A rational local energy for a linear-plus-cubic potential in two dimensions

(a) A particle in two dimensions has H = −∇² + V with V = 4r³ + r/2 (ħ²/2m = 1). E₀ is its lowest energy with angular momentum ℓ = 1. Bound E₀ by Barta's inequality, with a polynomial factor in the positive function, and by a trial state.
(b) As in (a), with V = 4r³ + r.
(c) As in (a), with V = 4r³ + 9r.

Bounds are rounded outwards (lower ones down, upper ones up). Gaps and percentages come from the rounded numbers as printed.

(a) Writing ψ = re^(iθ)f(r) makes f a radial function in 4 dimensions, with ∇²f = f″ + 3f′/r and weight r³.

If f > 0 and U = Hf/f, the energy of any gf is ∫f²(g′² + Ug²) with the same weight, so E₀ ≥ inf U.

Take f = φ = e^(−2r). Then
  f′/φ = −2
  ∇²f/φ = 4 − 6/r
  U = 4r³ + r/2 − 4 + 6/r
  r(U − 23/4) = 4r⁴ + r²/2 − 39r/4 + 6 = (r − 3/4)²(4r² + 6r + 37/20) + (27/5)(r − 23/24)² ≥ 0
so E₀ ≥ 23/4 = 5.75.

Take f = (1 − r + 7r²)φ with φ = e^(−4r). It is positive, as 7r² − r + 1 = 7(r − 1/14)² + 27/28. Then
  f′/φ = −28r² + 18r − 5
  ∇²f/φ = 112r² − 212r + 92 − 15/r
  U = (28r⁵ − 4r⁴ + 15r³/2 − 225r²/2 + 425r/2 − 92 + 15/r)/(1 − r + 7r²)
  r(7r² − r + 1)(U − 15/2) = 28r⁶ − 4r⁵ + 15r⁴/2 − 165r³ + 220r² − 199r/2 + 15 = (r − 2/5)²[r(r − 4/5)²(28r + 316/5) + (5047/50)(r − 4855/5047)² + 6943/20188] + 41r²/100 + 627r/6250 ≥ 0
so E₀ ≥ 15/2 = 7.5.

Upper bound, from the last function. Averaging over the normalized φ², ⟨rⁿ⁺¹⟩/⟨rⁿ⟩ = (n + 4)/8, so ⟨r⟩ = 1/2, ⟨r²⟩ = 5/16, ⟨r³⟩ = 15/64, ⟨r⁴⟩ = 105/512, ⟨r⁵⟩ = 105/512, ⟨r⁶⟩ = 945/4096 and ⟨r⁷⟩ = 4725/16384. Then
  norm = ⟨49r⁴ − 14r³ + 15r² − 2r + 1⟩ = 5145/512 − 105/32 + 75/16 − 1 + 1 = 5865/512
  kinetic = ⟨784r⁴ − 1008r³ + 604r² − 180r + 25⟩ = 5145/32 − 945/4 + 755/4 − 90 + 25 = 1545/32
  potential = ⟨196r⁷ − 56r⁶ + 169r⁵/2 − 15r⁴ + 23r³/2 − r² + r/2⟩ = 231525/4096 − 6615/512 + 17745/1024 − 1575/512 + 345/128 − 5/16 + 1/4 = 247769/4096
and E₀ ≤ (1545/32 + 247769/4096)/(5865/512) < 9.50.

So 7.50 ≤ E₀ ≤ 9.50, a gap of 23% of the height above the bottom of the well. Numerically (uncertified) E₀ ≈ 8.761. On the same scale the lower bounds 5.75 and 7.50 miss it by 34% and 14%, and the upper by 8.4%.

(b) Take f = φ = e^(−2r). Then
  f′/φ = −2
  ∇²f/φ = 4 − 6/r
  U = 4r³ + r − 4 + 6/r
  r(U − 19/3) = 4r⁴ + r² − 31r/3 + 6 = (r − 5/6)²(4r² + 20r/3 + 20/9) + (64/9)(r − 19/24)² ≥ 0
so E₀ ≥ 19/3 > 6.333.

Take f = (1 − r/3 + 25r²/3)φ with φ = e^(−4r). It is positive, as 25r²/3 − r/3 + 1 = (1/36)(r − 6)² + 299r²/36. Then
  f′/φ = −100r²/3 + 18r − 13/3
  ∇²f/φ = 400r²/3 − 716r/3 + 268/3 − 13/r
  U = (100r⁵/3 − 4r⁴/3 + 37r³/3 − 401r²/3 + 719r/3 − 268/3 + 13/r)/(1 − r/3 + 25r²/3)
  r(25r² − r + 3)(U − 8) = 100r⁶ − 4r⁵ + 37r⁴ − 601r³ + 727r² − 292r + 39 = (r − 1/3)²[r(r − 5/6)²(100r + 688/3) + (3424/9)(r − 19/20)² + 11r/15 + 1814/2025] + r/27 + 547/729 ≥ 0
so E₀ ≥ 8.

Upper bound. The mean energy of any trial state is at least E₀. The state f = e^(−a²r²/2) has ⟨rⁿ⁺²⟩/⟨rⁿ⟩ = (n + 4)/(2a²) and ⟨r⟩ = 3√π/(4a), and kinetic energy 2a². So ⟨H⟩ = 2a² + 15√π/(2a³) + 3√π/(4a), which has a minimum near a = 1.61, and a = 8/5 gives E₀ ≤ 128/25 + 1875√π/1024 + 15√π/32 < 9.197.

So 8.000 ≤ E₀ ≤ 9.197, a gap of 13% of the height above the bottom of the well. Numerically (uncertified) E₀ ≈ 9.1782. On the same scale the lower bounds 6.333 and 8.000 miss it by 31% and 13%, and the upper by 0.20%.

(c) Take f = φ = e^(−2r). Then
  f′/φ = −2
  ∇²f/φ = 4 − 6/r
  U = 4r³ + 9r − 4 + 6/r
  r(U − 12) = 4r⁴ + 9r² − 16r + 6 = (r − 2/3)²(4r² + 16r/3 + 119/9) + (10/9)(r − 1/3)² ≥ 0
so E₀ ≥ 12.

Take f = (1 + 3r)φ with φ = e^(−3r). Then
  f′/φ = −9r
  ∇²f/φ = 27r − 36
  U = (12r⁴ + 4r³ + 27r² − 18r + 36)/(1 + 3r)
  (3r + 1)(U − 79/6) = 12r⁴ + 4r³ + 27r² − 115r/2 + 137/6 = (r − 2/3)²(12r² + 20r + 2255/72) + (1225/72)(r − 76/105)² ≥ 0
so E₀ ≥ 79/6 > 13.1666.

Take f = (1 + 3r/10 + 54r²/5)φ with φ = e^(−23r/5). Then
  f′/φ = −1242r²/25 + 1011r/50 − 43/10
  ∇²f/φ = 28566r²/125 − 85353r/250 + 5033/50 − 129/(10r)
  U = (216r⁵/5 + 6r⁴/5 + 506r³/5 − 56457r²/250 + 87603r/250 − 5033/50 + 129/(10r))/(1 + 3r/10 + 54r²/5)
  r(108r² + 3r + 10)(U − 43/3) = 432r⁶ + 12r⁵ + 1012r⁴ − 95157r³/25 + 86528r²/25 − 17249r/15 + 129 = (r − 4/5)²[(r − 1/4)²(432r² + 4596r/5 + 6131/25) + 2048(r − 3/10)² + 2653r/2400 + 383/200] + 162727r³/12000 + 4937r²/30000 ≥ 0
so E₀ ≥ 43/3 > 14.3333.

Upper bound. The state f = e^(−a²r²/2) has ⟨rⁿ⁺²⟩/⟨rⁿ⟩ = (n + 4)/(2a²) and ⟨r⟩ = 3√π/(4a), and kinetic energy 2a². So ⟨H⟩ = 2a² + 15√π/(2a³) + 27√π/(4a), which has a minimum near a = 1.82, and a = 9/5 gives E₀ ≤ 162/25 + 625√π/486 + 15√π/4 < 15.4061.

So 14.3333 ≤ E₀ ≤ 15.4061, a gap of 7.0% of the height above the bottom of the well. Numerically (uncertified) E₀ ≈ 15.40275. On the same scale the lower bounds 12.0000, 13.1666 and 14.3333 miss it by 22%, 15% and 6.9%, and the upper by 0.022%.